A sum of squares for two coupled anharmonic coordinates

(a) A particle in two dimensions has H = −∇² + V with V = x⁴/2 + 2y⁴ − x²y (ħ²/2m = 1). E₀ is its lowest energy. Enclose E₀ between a sum of squares and a Gaussian.
(b) As in (a), with V = x⁴/2 + 4y⁴ − x²y.

Bounds are rounded outwards (lower ones down, upper ones up). Gaps and percentages come from the rounded numbers as printed.

(a) For any real vector field W, H = ΣAᵢ†Aᵢ + U with Aᵢ = ∂ᵢ + Wᵢ and U = V + div W − |W|². So E₀ ≥ min U.

W = (x/2, y/2) has div W = 1 and |W|² = x²/4 + y²/4, so
  U = x⁴/2 + 2y⁴ − x²y − x²/4 − y²/4 + 1
    = (1/2)(x² − y² − 1/2)² + (3/2)(y² − 1/4)² + (xy − x/2)² + 25/32
and E₀ ≥ 25/32 > 0.78.

W = (x/2, y) has div W = 3/2 and |W|² = x²/4 + y², so
  U = x⁴/2 + 2y⁴ − x²y − x²/4 − y² + 3/2
    = (1/2)(x² − y² − 1/2)² + (3/2)(y² − 1/2)² + (xy − x/2)² + 1
and E₀ ≥ 1.

W = (2x/3, 4y/3 − 1/6) has div W = 2 and |W|² = 4x²/9 + 16y²/9 − 4y/9 + 1/36, so
  U = x⁴/2 + 2y⁴ − x²y − 4x²/9 − 16y²/9 + 4y/9 + 71/36
    = (1/2)(x² − y²/5 − 3y/5 − 29/45)² + (99/50)(y² − y/33 − 158/297)² + (1/5)(xy − x)² + (1/55)(y − 1/6)² + 65/54
and E₀ ≥ 65/54 > 1.20.

W = (2x/3, 4y/3 − x²/3) has div W = 2 and |W|² = x⁴/9 − 8x²y/9 + 4x²/9 + 16y²/9, so
  U = 7x⁴/18 + 2y⁴ − x²y/9 − 4x²/9 − 16y²/9 + 2
    = (7/18)(x² − y/7 − 4/7)² + 2(y² − 35/72)² + (10/63)(y − 1/5)² + 18067/12960
and E₀ ≥ 18067/12960 > 1.39.

Upper bound. Let ψ² be Gaussian with variances (α, β) and mean (0, y₀), so that its kinetic energy is 1/(4α) + 1/(4β). Here ⟨V⟩ = 3α²/2 + 2y₀⁴ + 12y₀²β + 6β² − y₀α. With α = 1/2, β = 1/4 and y₀ = 0, E₀ ≤ (1/2 + 1) + (3/8 + 3/8) = 9/4 = 2.25.

So 1.39 ≤ E₀ ≤ 2.25, a gap of 39% of the zero-point energy (2.18). Numerically (uncertified) E₀ ≈ 2.147. On the same scale the lower bounds 0.78, 1.00, 1.20 and 1.39 miss it by 63%, 53%, 43% and 35%, and the upper by 4.7%.

(b) W = (2x/3, 2y/3) has div W = 4/3 and |W|² = 4x²/9 + 4y²/9, so
  U = x⁴/2 + 4y⁴ − x²y − 4x²/9 − 4y²/9 + 4/3
    = (1/2)(x² − y² − 25/36)² + (7/2)(y² − 59/252)² + (xy − x/2)² + y²/2 + 1021/1134
and E₀ ≥ 1021/1134 > 0.90.

W = (x/2, 3y/2) has div W = 2 and |W|² = x²/4 + 9y²/4, so
  U = x⁴/2 + 4y⁴ − x²y − x²/4 − 9y²/4 + 2
    = (1/2)(x² − y² − 1/2)² + (7/2)(y² − 11/28)² + (xy − x/2)² + 299/224
and E₀ ≥ 299/224 > 1.33.

W = (2x/3, 4y/3 − 1/6) has div W = 2 and |W|² = 4x²/9 + 16y²/9 − 4y/9 + 1/36, so
  U = x⁴/2 + 4y⁴ − x²y − 4x²/9 − 16y²/9 + 4y/9 + 71/36
    = (1/2)(x² − y − 4/9)² + 4(y² − 11/36)² + y²/6 + 3/2
and E₀ ≥ 3/2 = 1.5.

W = (3x/4, 7y/4 − x²/4) has div W = 5/2 and |W|² = x⁴/16 − 7x²y/8 + 9x²/16 + 49y²/16, so
  U = 7x⁴/16 + 4y⁴ − x²y/8 − 9x²/16 − 49y²/16 + 5/2
    = (7/16)(x² − y/7 − 9/14)² + 4(y² − 53/128)² + (27/112)(y − 1/6)² + 6663/4096
and E₀ ≥ 6663/4096 > 1.62.

Upper bound. Here ⟨V⟩ = 3α²/2 + 4y₀⁴ + 24y₀²β + 12β² − y₀α. With α = 2/5, β = 1/5 and y₀ = 0, E₀ ≤ (5/8 + 5/4) + (6/25 + 12/25) = 519/200 < 2.60.

So 1.62 ≤ E₀ ≤ 2.60, a gap of 39% of the zero-point energy (2.52). Numerically (uncertified) E₀ ≈ 2.505. On the same scale the lower bounds 0.90, 1.33, 1.50 and 1.62 miss it by 64%, 47%, 40% and 35%, and the upper by 3.8%.